Bounds on the spin states of an octahedral d⁶ complex

The cluster has seven orbitals and 10 electrons, with model parameters in eV:
- ion A: orbitals xz, yz, xy, z² and x²−y² at ε = −12.2, with z² and x²−y² raised by 1; U = 4, J = 0.8
- ligand L: orbitals z² and x²−y² at ε = 0; no interaction
Each atom has Σ εᵢnᵢ + U Σ nᵢ↑nᵢ↓, plus Kanamori's (U − 5J/2)nᵢnⱼ − 2J Sᵢ·Sⱼ + J(c†ᵢ↑c†ᵢ↓cⱼ↓cⱼ↑ + h.c.) for each pair of its orbitals. The hopping −t Σσ (c†ᵢσ cⱼσ + h.c.) has t = 1.36 for A(z²)–L(z²) and A(x²−y²)–L(x²−y²). Ligand orbitals are named after the d orbitals whose symmetry they share.

E(S) is this finite model's lowest energy with total spin S, measured from −41.6 eV, the rounded minimum without hopping. Which spin is lowest, and how much of the Hilbert space does a proof need?

Bounds are rounded outwards (lower ones down, upper ones up, after a tiny safety margin that can shift even round values). Unless stated otherwise, differences and percentages come from the printed numbers, and those marked ≤ are rounded up.

Write n(s) for an atom with n electrons and spin s. The atomic multiplets used below are
- A: 6(2) at −41.6; 6(1) at −39 and −35.4; 6(0) at −38.060; 7(3/2) at −38.6 and −37.6; 7(1/2) at −36.872, −36.2 and −35.487; 8(1) at −34 and −33; 8(0) at −32.4 and −31.808
- L: 0 for any filling

Sort the states of spin S into classes by the multiplet on each atom. If a state's parts have lengths xₖ, then ⟨H⟩ ≥ Σ fₖxₖ² − 2Σ τₖₗxₖxₗ, where fₖ is class k's atomic energy and τₖₗ, for l < k, is the norm of the hopping between two classes. So this comparison matrix's lowest eigenvalue bounds E(S) from below. H also conserves the parity of the electron count in each of {A(z²), L(z²)}, {A(x²−y²), L(x²−y²)}, A(xz), A(yz) and A(xy), so each parity sector can have its own matrix, and E(S) is at least the least of their bounds. Numerically a lowest state lies in (even, even, even, even, even) for S = 0, (even, odd, even, odd, even) for S = 1 and (odd, odd, odd, odd, even) for S = 2. There the matrix has 17 classes for S = 0, 12 classes for S = 1 and three classes for S = 2, of which the table lists the main ones.

class | A L | f | τ to earlier rows, S = 0 | τ to earlier rows, S = 1 | τ to earlier rows, S = 2 | x² at the bound, S = 2 | true weight
1 | 6(2) 4(0) | 0 | no such state | no such state | – | 0.840 | 0.840
2 | 6(1) 4(0) | 2.6 | no such state | – | no such state | – | –
3 | 7(3/2) 3(1/2) | 3 | no such state | 1.48 to 2 | no such state | – | –
4 | 6(0) 4(0) | 3.54 | – | no such state | no such state | – | –
5 | 7(3/2) 3(1/2) | 4 | no such state | no such state | 1.92 to 1 | 0.155 | 0.155
6 | 7(1/2) 3(1/2) | 4.728 | 2.58 to 4 | no such state | no such state | – | –
7 | 7(1/2) 3(1/2) | 5.4 | no such state | 1.38 to 2 | no such state | – | –
8 | 7(1/2) 3(1/2) | 6.113 | no such state | 1.01 to 2 | no such state | – | –
9 | 6(1) 4(0) | 6.2 | no such state | 0.523 to 3, 0.490 to 7, 0.341 to 8 | no such state | – | –
10 | 8(1) 2(1) | 7.6 | 2.23 to 6 | no such state | no such state | – | –
11 | 8(1) 2(0) | 8.6 | no such state | 1.92 to 3, 1.36 to 7, 1.03 to 8 | no such state | – | –
12 | 8(1) 2(1) | 8.6 | no such state | 0.785 to 3, 1.47 to 7, 0.841 to 8 | no such state | – | –
13 | 8(0) 2(0) | 9.2 | 1.82 to 6 | no such state | no such state | – | –
14 | 8(0) 2(0) | 9.792 | 1.43 to 6 | no such state | no such state | – | –
the rest | … | … | … | … | … | 0.005 | 0.005

With their entries unrounded, the whole matrices' lowest eigenvalues are at least 0.6897, 0.3401 and −0.8272. Next, keep all states below a cut in f. Alone they give an upper bound. Keeping their coupling to the rest, whose own block is replaced by floors from its comparison matrix, gives a lower bound. For S = 2 the cuts keep 3, 5, 25, 35 and 35 of 35 states. The last row is a verified diagonalization, and the others took 0.5 s in all.

method | E(0) | E(1) | E(2)
classes by charge alone | ≥ 0.516 | ≥ −0.082 | ≥ −1.028
classes by multiplet | ≥ 0.689 | ≥ 0.340 | ≥ −0.828
classes by multiplet and parity | ≥ 0.689 | ≥ 0.340 | ≥ −0.828
cut at 1 eV | ≥ 0.689 | ≥ 0.340 | [−0.828, 0.001]
cut at 3 eV | ≥ 0.689 | [0.340, 2.601] | [−0.828, 0.001]
cut at 6 eV | [0.689, 1.486] | [0.340, 1.041] | [−0.828, −0.774]
cut at 10 eV | [0.704, 0.829] | [0.519, 0.557] | [−0.828, −0.827]
cut at 16 eV | [0.750, 0.753] | [0.519, 0.520] | [−0.828, −0.827]
all states | [0.7503, 0.7504] | [0.5194, 0.5195] | [−0.8272, −0.8271]

For S = 2 the multiplet bound in the sector shown is tight to 10⁻⁶ eV before rounding. The ground state is a quintet, and the triplet is 1346.5 to 1346.7 meV higher. Given its upper bound, the rows down to classes by charge alone already exclude the other spins shown.

With every hopping scaled, the bound by multiplet and parity and a numerical eigenvector give these brackets.

factor | E(0) | E(1) | E(2) | width/|E(2)|
0.25 | [3.2330, 3.2344] | [2.3182, 2.3216] | [−0.05733, −0.05732] | ≤0.02%
0.5 | [2.544, 2.556] | [1.786, 1.815] | [−0.22394, −0.22393] | ≤0.01%
1.5 | [−1.497, −1.354] | [−1.456, −1.013] | [−1.68304, −1.68303] | ≤0.01%
2 | [−3.869, −3.627] | [−3.450, −2.692] | [−2.69467, −2.69466] | ≤0.01%